Testing a local energy checked on a grid for a three-term power-law potential in three dimensions

(a) A particle in three dimensions has H = −∇² + V with V = r⁴ + r²/4 + 2/r² (ħ²/2m = 1). E₀ is its lowest energy. The ground state has no node, so work among radial states. Here ∇²ψ = ψ″ + 2ψ′/r, with weight r². Let C be the least value of Hξ/ξ at r = 1, 2 and 3, where ξ > 0 has −ξ′/ξ = 4r − 15/4. Prove or refute the claim E₀ ≥ C.
(b) A particle in three dimensions has H = −∇² + V with V = r⁴ + r²/4 + 6/r² (ħ²/2m = 1). E₀ is its lowest energy with angular momentum ℓ = 2. Writing ψ = r²Yf(r), with Y a spherical harmonic, makes f a radial function in 7 dimensions, with ∇²f = f″ + 6f′/r and weight r⁶. Let C be the least value of Hξ/ξ at r = 1, 2 and 3, where ξ > 0 stands for f and has −ξ′/ξ = r + 3/2. Prove or refute the claim E₀ ≥ C.
(c) A particle in three dimensions has H = −∇² + V with V = r⁴ + r²/4 + 8/r² (ħ²/2m = 1). E₀ is its lowest energy with angular momentum ℓ = 3. Writing ψ = r³Yf(r), with Y a spherical harmonic, makes f a radial function in 9 dimensions, with ∇²f = f″ + 8f′/r and weight r⁸. Let C be the least value of Hξ/ξ at r = 1, 2 and 3, where ξ > 0 stands for f and has −ξ′/ξ = 5/2. Prove or refute the claim E₀ ≥ C.

Bounds are rounded outwards (lower ones down, upper ones up), and in the proof C is rounded towards E₀. Gaps and percentages come from the rounded numbers as printed.

(a) The local energy is r⁴ + r²/4 + 2/r² + (12 − 15/(2r)) − (16r² − 30r + 225/16) = r⁴ − 63r²/4 + 30r − 33/16 − 15/(2r) + 2/r², with the values
  r = 1: 1 − 63/4 + 30 − 33/16 − 15/2 + 2 = 123/16
  r = 2: 16 − 63 + 60 − 33/16 − 15/4 + 1/2 = 123/16
  r = 3: 81 − 567/4 + 90 − 33/16 − 5/2 + 2/9 = 3587/144
so C = 123/16 > 7.68. But at r = 1/2 it is 1/16 − 63/16 + 15 − 33/16 − 15 + 8 = 33/16, which is lower, so Barta's inequality with ξ does not give C.

The state ψ = r e^(−ar²/2) has ⟨rⁿ⁺²⟩/⟨rⁿ⟩ = (n + 5)/(2a), and kinetic energy 7a/6. So ⟨H⟩ = 7a/6 + 35/(4a²) + 5/(8a) + 4a/3, which has a minimum near a = 1.96, and a = 2 gives E₀ ≤ 7/3 + 35/16 + 5/16 + 8/3 = 15/2 = 7.5. That is less than C, so the claim is false.

A valid lower bound. For real W(r), integrating ‖ψ′ + Wψ‖² by parts gives H = A†A + U, with A = d/dr + W and U = V + div W − W², where div W = W′ + 2W/r (it is enough to treat ψ that vanish near r = 0). As A†A ≥ 0, E₀ ≥ inf U, and a number lies under U if the difference can be written with no negative term. With W = br + a, U = r⁴ + (1/4 − b²)r² − 2abr + 3b − a² + 2a/r + 2/r², and inf U is largest near a = −2.27 and b = 3.07. For W = 31r/10 − 23/10,
  div W = 93/10 − 23/(5r) and W² = 961r²/100 − 713r/50 + 529/100
  U = r⁴ − 234r²/25 + 713r/50 + 401/100 − 23/(5r) + 2/r²
  r²(U − 57/8) = r⁶ − 234r⁴/25 + 713r³/50 − 623r²/200 − 23r/5 + 2 = (r − 2/3)²[(r − 3/2)²(r² + 13r/3 + 217/300) + 2(r − 623/540)² + 3931/72900] + (1/16)(r − 82/81)² + 1807/328050 ≥ 0
so E₀ ≥ 57/8 > 7.12.

So 7.12 ≤ E₀ ≤ 7.50, a gap of 9.1% of the zero-point energy (4.19). Numerically (uncertified) E₀ ≈ 7.438. On the same scale the lower bound misses it by 7.6%, and the upper by 1.5%. C ≈ 7.688 lies above the numerical E₀ by 6.0% of that scale.

(b) The local energy is r⁴ + r²/4 + 6/r² + (7 + 9/r) − (r² + 3r + 9/4) = r⁴ − 3r²/4 − 3r + 19/4 + 9/r + 6/r², with the values
  r = 1: 1 − 3/4 − 3 + 19/4 + 9 + 6 = 17
  r = 2: 16 − 3 − 6 + 19/4 + 9/2 + 3/2 = 71/4
  r = 3: 81 − 27/4 − 9 + 19/4 + 3 + 2/3 = 221/3
so C = 17. But at r = 3/2 it is 81/16 − 27/16 − 9/2 + 19/4 + 6 + 8/3 = 295/24, which is lower, so Barta's inequality with ξ does not give C.

The state f = r e^(−ar²/2) has ⟨rⁿ⁺²⟩/⟨rⁿ⟩ = (n + 9)/(2a), and kinetic energy 39a/14. So ⟨H⟩ = 39a/14 + 99/(4a²) + 9/(8a) + 12a/7, which has a minimum near a = 2.26, and a = 7/3 gives E₀ ≤ 13/2 + 891/196 + 27/56 + 4 = 6087/392 < 15.53. That is less than C, so the claim is false.

A valid lower bound. For real W(r), integrating ‖f′ + Wf‖² by parts gives H = A†A + U, with A = d/dr + W and U = V + div W − W², where div W = W′ + 6W/r (it is enough to treat f that vanish near r = 0). With W = br + a, U = r⁴ + (1/4 − b²)r² − 2abr + 7b − a² + 6a/r + 6/r², and inf U is largest near a = −2.39 and b = 3.33. For W = 67r/20 − 12/5,
  div W = 469/20 − 72/(5r) and W² = 4489r²/400 − 402r/25 + 144/25
  U = r⁴ − 4389r²/400 + 402r/25 + 1769/100 − 72/(5r) + 6/r²
  r²(U − 76/5) = r⁶ − 4389r⁴/400 + 402r³/25 + 249r²/100 − 72r/5 + 6 = (r − 8/5)²[(r − 4/5)²(r² + 98183r/20480 + 1875/512) + 2889r²/51200 + 3067r/32000] + 121r⁵/20480 + 31r⁴/51200 ≥ 0
so E₀ ≥ 76/5 = 15.2.

So 15.20 ≤ E₀ ≤ 15.53, a gap of 3.7% of the height above the bottom of the well (8.84). Numerically (uncertified) E₀ ≈ 15.431. On the same scale the lower bound misses it by 2.6%, and the upper by 1.1%. C = 17 lies above the numerical E₀ by 18% of that scale.

(c) The local energy is r⁴ + r²/4 + 8/r² + 20/r − 25/4, with the values
  r = 1: 1 + 1/4 − 25/4 + 20 + 8 = 23
  r = 2: 16 + 1 − 25/4 + 10 + 2 = 91/4
  r = 3: 81 + 9/4 − 25/4 + 20/3 + 8/9 = 761/9
so C = 91/4 = 22.75. But at r = 3/2 it is 81/16 + 9/16 − 25/4 + 40/3 + 32/9 = 1171/72, which is lower, so Barta's inequality with ξ does not give C.

Take f = φ = r² e^(−3r²/2), so that f′/φ = 2/r − 3r. Averaging over the normalized φ², ⟨rⁿ⁺²⟩/⟨rⁿ⟩ = (n + 13)/6, so ⟨1/r²⟩ = 6/11, ⟨r²⟩ = 13/6 and ⟨r⁴⟩ = 65/12. Then
  kinetic = ⟨9r² − 12 + 4/r²⟩ = 39/2 − 12 + 24/11 = 213/22
  potential = ⟨r⁴ + r²/4 + 8/r²⟩ = 65/12 + 13/24 + 48/11 = 2725/264
and E₀ ≤ 213/22 + 2725/264 = 5281/264 < 20.01. That is less than C, so the claim is false.

A valid lower bound. For real W(r), integrating ‖f′ + Wf‖² by parts gives H = A†A + U, with A = d/dr + W and U = V + div W − W², where div W = W′ + 8W/r (it is enough to treat f that vanish near r = 0). With W = br + a, U = r⁴ + (1/4 − b²)r² − 2abr + 9b − a² + 8a/r + 8/r², and inf U is largest near a = −2.41 and b = 3.42. For W = 17r/5 − 59/25,
  div W = 153/5 − 472/(25r) and W² = 289r²/25 − 2006r/125 + 3481/625
  U = r⁴ − 1131r²/100 + 2006r/125 + 15644/625 − 472/(25r) + 8/r²
  r²(U − 981/50) = r⁶ − 1131r⁴/100 + 2006r³/125 + 6763r²/1250 − 472r/25 + 8 = (r − 4/5)²[(r − 33/20)²(r² + 49r/10 + 35877/9200) + (363/2300)(r − 657/440)²] + (361/800)(r − 28/19)² ≥ 0
so E₀ ≥ 981/50 = 19.62.

So 19.62 ≤ E₀ ≤ 20.01, a gap of 3.3% of the height above the bottom of the well (11.9). Numerically (uncertified) E₀ ≈ 19.888. On the same scale the lower bound misses it by 2.3%, and the upper by 1.0%. C = 22.75 lies above the numerical E₀ by 24% of that scale.